How much charge puts FB¹³⁺'s 3dδ level at −7.03125?

An electron in ℝ³ has H = −½Δ − λ(9/r_A + 5/r_B) in atomic units, with A and B fixed 0.8 apart. 3dδ is the lowest level with axial angular momentum 2. We enclose the coupling λ at which its energy is −7.03125.

Bounds are rounded outwards (lower ones down, upper ones up), and the denominator ⟨P·WP⟩ is rounded down. Gaps come from the printed bounds.

Put ξ = (r_A+r_B)/0.8, η = (r_B−r_A)/0.8 and ψ = (x+iy)²e^(−1.5ξ)P(ξ,η), with AB along z. Times 2r_Ar_B, the equation becomes LP = λWP, with W = 11.2ξ + 3.2η ≥ 8 and
LP = −(ξ²−1)(P_ξξ − 3P_ξ) − 6ξ(P_ξ − 1.5P) − (1−η²)(P_ηη − 2.25P) + 6ηP_η.
L is symmetric for the weight [(ξ²−1)(1−η²)]²e^(−3ξ), under which ξ and η are independent, with ⟨ξ⟩ = 47/21, ⟨ξ²⟩ = 115/21, ⟨ξ³⟩ = 925/63, ⟨ξ⁴⟩ = 8153/189, ⟨η²⟩ = 1/7, ⟨η⁴⟩ = 1/21, ⟨η⁶⟩ = 5/231 and ⟨η⁸⟩ = 5/429.

λ is the lowest eigenvalue of this problem, and Temple's bound needs a floor ρ under the second. The values of 1/λ are the eigenvalues of the attraction relative to −½Δ + 7.03125. For one charge Z they are (4/15)Z times 1/3 (once), 1/4, 1/5, …, from hydrogen's levels at m = 2. By Weyl's inequality, the sum's second is at most A's second plus B's first. So 1/λ₂ ≤ (12/5)(1/4) + (4/3)(1/3), and ρ = 45/47 will do. Adding the two top ones already gives λ ≥ 45/56.

L acts as
L(1) = 2.25 + 9ξ − 2.25η²,
L(η) = 8.25η + 9ξη − 2.25η³,
L(ξη²) = −2ξ − 3η² + 10.25ξη² + 12ξ²η² − 2.25ξη⁴,
L(ξ) = −3 − 3.75ξ + 12ξ² − 2.25ξη²,
so P = 10 + ξ + 5η + ξη² has LP = 19.5 + 84.25ξ + 41.25η + 12ξ² + 45ξη − 25.5η² + 8ξη² − 11.25η³ + 12ξ²η² − 2.25ξη⁴ and WP = 112ξ + 32η + 11.2ξ² + 59.2ξη + 16η² + 11.2ξ²η² + 3.2ξη³.
Then ⟨P·LP⟩/⟨P·WP⟩ ≈ 3725.789/4276.710, the mean, is between 0.87118 and 0.87119, so λ ≤ 0.87119. The residual f = LP − 0.87WP is
19.5 − 13.19ξ + 13.41η + 2.256ξ² − 6.504ξη − 39.42η² + 8ξη² − 11.25η³ + 2.256ξ²η² − 2.784ξη³ − 2.25ξη⁴.
Averaged over η, f² is about 248.68 − 371.81ξ + 223.59ξ² − 61.843ξ³ + 6.7860ξ⁴, and its exact coefficients give ⟨f²⟩ ≤ 25.7. The variance is at most ⟨f²/W⟩/⟨P·WP⟩, and W ≥ 8 puts that under 25.7/(8×4276.710) ≤ 0.000752. Temple's bound, mean − variance/(ρ − mean), is λ ≥ 0.87118 − 0.000752/(45/47 − 0.87119) ≥ 0.8624.

Goerisch's device recovers what W ≥ 8 wastes: for any polynomial w, ⟨f²/W⟩ ≤ 2⟨fw⟩ − ⟨Ww²⟩ + ⟨(f−Ww)²⟩/8. From 3.22 at w = 0, the best w of degrees (0,1) in ξ and η gives 2.11 (λ ≥ 0.86546), (1,2) gives 1.29 (λ ≥ 0.86768), (1,4) gives 1.16 (λ ≥ 0.86803), (2,6) gives 0.957 (λ ≥ 0.86858) and (4,8) gives 0.914 (λ ≥ 0.86870).

At w = 0, dropping any term but the 10 from 10 + ξ + 5η + ξη² leaves [0.801, 0.879] without 5η, [0.851, 0.872] without ξη² and [0.856, 0.872] without ξ.

Lehmann's method maximizes Temple's bound over all P of given degrees in ξ and η, still with ρ = 45/47. The small w has the same degrees as P, and the large w, which the gap refers to, one more in ξ and two more in η. Each row raises whichever degree turns out to help more.
degrees | λ ≥ (small w) | λ ≥ (large w) | λ ≤ | gap/λ | time
(0,0) | 0.780 | 0.842 | 0.881 | 4.5% | 1 ms
(0,1) | 0.840 | 0.859 | 0.873 | 1.6% | 2 ms
(0,2) | 0.8569 | 0.8655 | 0.8718 | 0.72% | 3 ms
(1,2) | 0.86894 | 0.86994 | 0.87067 | 0.084% | 7 ms
(1,3) | 0.86981 | 0.87025 | 0.87063 | 0.044% | 10 ms
(2,3) | 0.870462 | 0.870537 | 0.870597 | 0.0069% | 30 ms
(3,3) | 0.870536 | 0.870572 | 0.870595 | 0.0026% | 50 ms
(3,4) | 0.8705792 | 0.8705865 | 0.8705936 | 0.00082% | 70 ms
(4,4) | 0.8705899 | 0.8705917 | 0.8705934 | 0.00020% | 0.1 s

By scaling, charges 9 and 5 at the distance 0.8λ have the energy (−7.03125)/λ². By the virial theorem, distance times energy falls as they part, so FB¹³⁺ at 0.8 has 3dδ below (−7.03125)/0.870594 ≤ −8.076.